The Hartree–Fock weight in 2-fluoropyridine, from energy moments

2-Fluoropyridine, C₅H₄FN, is the planar ring N–C(F)–CH–CH–CH–CH, numbered 1 to 6 in that order, with F7 on C2. The ring atoms lie on a circle in the yz plane, with z pointing from its centre to N1 and numbers increasing from +z towards +y, and outside bonds are radial. It has N1–C2 = 1.31, C2–C3 = 1.40, C3–C4 = 1.40, C4–C5 = 1.40, C5–C6 = 1.40, C6–N1 = 1.33, C2–F7 = 1.33 and C–H = 1.09 Å. Ĥ is the Coulomb Hamiltonian of 8 π electrons (42 more are frozen) in 7 orbitals: π₁² π₂² π₃² π₄² of Hartree–Fock (RHF) in cc-pVDZ, and the 3 virtual π combinations closest to the STO-3G space. Its rounded integrals define a finite-basis problem, not the continuum one. Energies are in mEh, with totals counted from E(RHF) = −345.575 Eh. The Fock levels are π₁ −704 (81% on F7), π₂ −544 (27% on N1), π₃ −395 (36% on C4), π₄ −351 (29% on C5), π₅ 200 (34% on C4), π₆ 215 (34% on C2) and π₇ 436. Percentages are uncertified weights of orbitals on atoms and, below, of vectors in excitations i → a of the RHF determinant (only the largest are listed).

ψ is the lowest of 490 ¹A′ states (in Cs), with energy E₀. Bound w = |⟨Φ|ψ⟩|², for the RHF determinant Φ, from its Lanczos coefficients a_k (diagonal) and b_k, which encode its energy moments, and a sharp floor under the second level. Bounds are rounded outwards. Widths are taken from the printed bounds; other table entries, intermediate steps and diagnostics use unrounded values.

As exceptions, (V/D)², the share of the variance and the share of the slack come from the printed numbers.

The second ¹A′ level (45% π₄ → π₅), rounded down, is β = 173. A verified Cholesky factorization of Ĥ − β plus a rank-one term proves that only ψ lies below it (this step needs the whole matrix, and is not timed below). So w is Φ's whole weight below 173. These are the heaviest excitations in ψ, each with the norm V and mean energy D of its part of ĤΦ, and the first-order weight (V/D)² (all uncertified):
excitation | coupling V | energy D | (V/D)² | weight in ψ
π₃ π₄ → π₅ π₆ | 97 | 781 | 0.015 | 0.021
π₄² → π₆² | 76 | 655 | 0.013 | 0.015
π₃² → π₅² | 81 | 699 | 0.013 | 0.015
π₂ π₃ → π₅ π₇ | 80 | 1232 | 0.0042 | 0.0097
π₂ π₄ → π₆ π₇ | 72 | 1182 | 0.0037 | 0.0090

Their V² make up 60% of the variance, b₁² = 234.72². With a₁ = 0, Cantelli's inequality gives w ≥ 173²/(173² + 234.72²) ≈ 0.352. Next, a₂ = 887.10, so the Ritz values are 443.55 ∓ √(443.55² + 234.72²) = −58.28 and 945.38. As E₀ is below the first, averaging (Ĥ − 945.38)² in Φ gives w ≤ (234.72² + 945.38²)/1003.66² ≈ 0.942 (Gauss). For the other side, the pivots of the Lanczos matrix minus β start from d₁ = −173, with d₂ = 887.10 − 173 + 234.72²/173 = 1032.6. Closing the chain with a* = β + b₂²/d₂ = 173 + 424.41²/1032.6 = 347.4 makes β an eigenvalue, with the levels −95.6, 173 and 1157.2 (Gauss–Radau) and the lowest eigenvector (1, −0.4074, 0.3902). No spectrum with these moments has less weight below β (Chebyshev–Markov–Stieltjes), so w ≥ 1/(1 + 0.4074² + 0.3902²) ≈ 0.758.

Repeating this for 9 steps (0.7 ms to find a_k and b_k), the lowest levels also enclose E₀ (Lehmann, Ritz). The last column uses the uncertified w = 0.90570:
k | a_k | b_k | d_k | a* | E₀ ≥ | E₀ ≤ | w ≥ | w ≤ | width/(1 − w)
1 | 0 | 235 | −173 | −145 | −318.5 | 0 | 0.352 | 1 | 6.9
2 | 887 | 424 | 1033 | 347 | −95.7 | −58.2 | 0.758 | 0.942 | 2.0
3 | 1318 | 683 | 970 | 654 | −76.1 | −66.8 | 0.856 | 0.919 | 0.67
4 | 1849 | 749 | 1194 | 643 | −71.2 | −68.9 | 0.890 | 0.910 | 0.21
5 | 2036 | 872 | 1393 | 719 | −69.99 | −69.43 | 0.9012 | 0.9067 | 0.058
6 | 2600 | 1020 | 1881 | 727 | −69.65 | −69.52 | 0.9047 | 0.9061 | 0.015
7 | 2193 | 1191 | 1467 | 1139 | −69.589 | −69.546 | 0.90537 | 0.90590 | 0.0056
8 | 2414 | 1308 | 1274 | 1516 | −69.575 | −69.556 | 0.90554 | 0.90579 | 0.0027
9 | 2902 | 1121 | 1386 | 1081 | −69.5687 | −69.5618 | 0.90562 | 0.90573 | 0.0012

At k = 3, 79% of the slack is in the lower bound, whose spectrum puts 0.089 at 173. The true second level has 3.7×10⁻⁶, and the heaviest excited levels have 0.012 at 468 (37% π₂ → π₆), 0.019 at 479 (22% π₂ → π₅) and 0.017 at 504 (19% π₃ → π₇), uncertified. Lowering β to 52 or −21 would leave w ≥ 0.735 or 0.356. Knowing E₀ = −69.56 would give Eckart's w ≥ 173/242.56 ≈ 0.713, and Gordon's w ≤ 1/(1 + (69.56/234.72)²) ≈ 0.920, and then [0.878, 0.909] at k = 2, [0.8991, 0.9063] at k = 3 and [0.9042, 0.9059] at k = 4.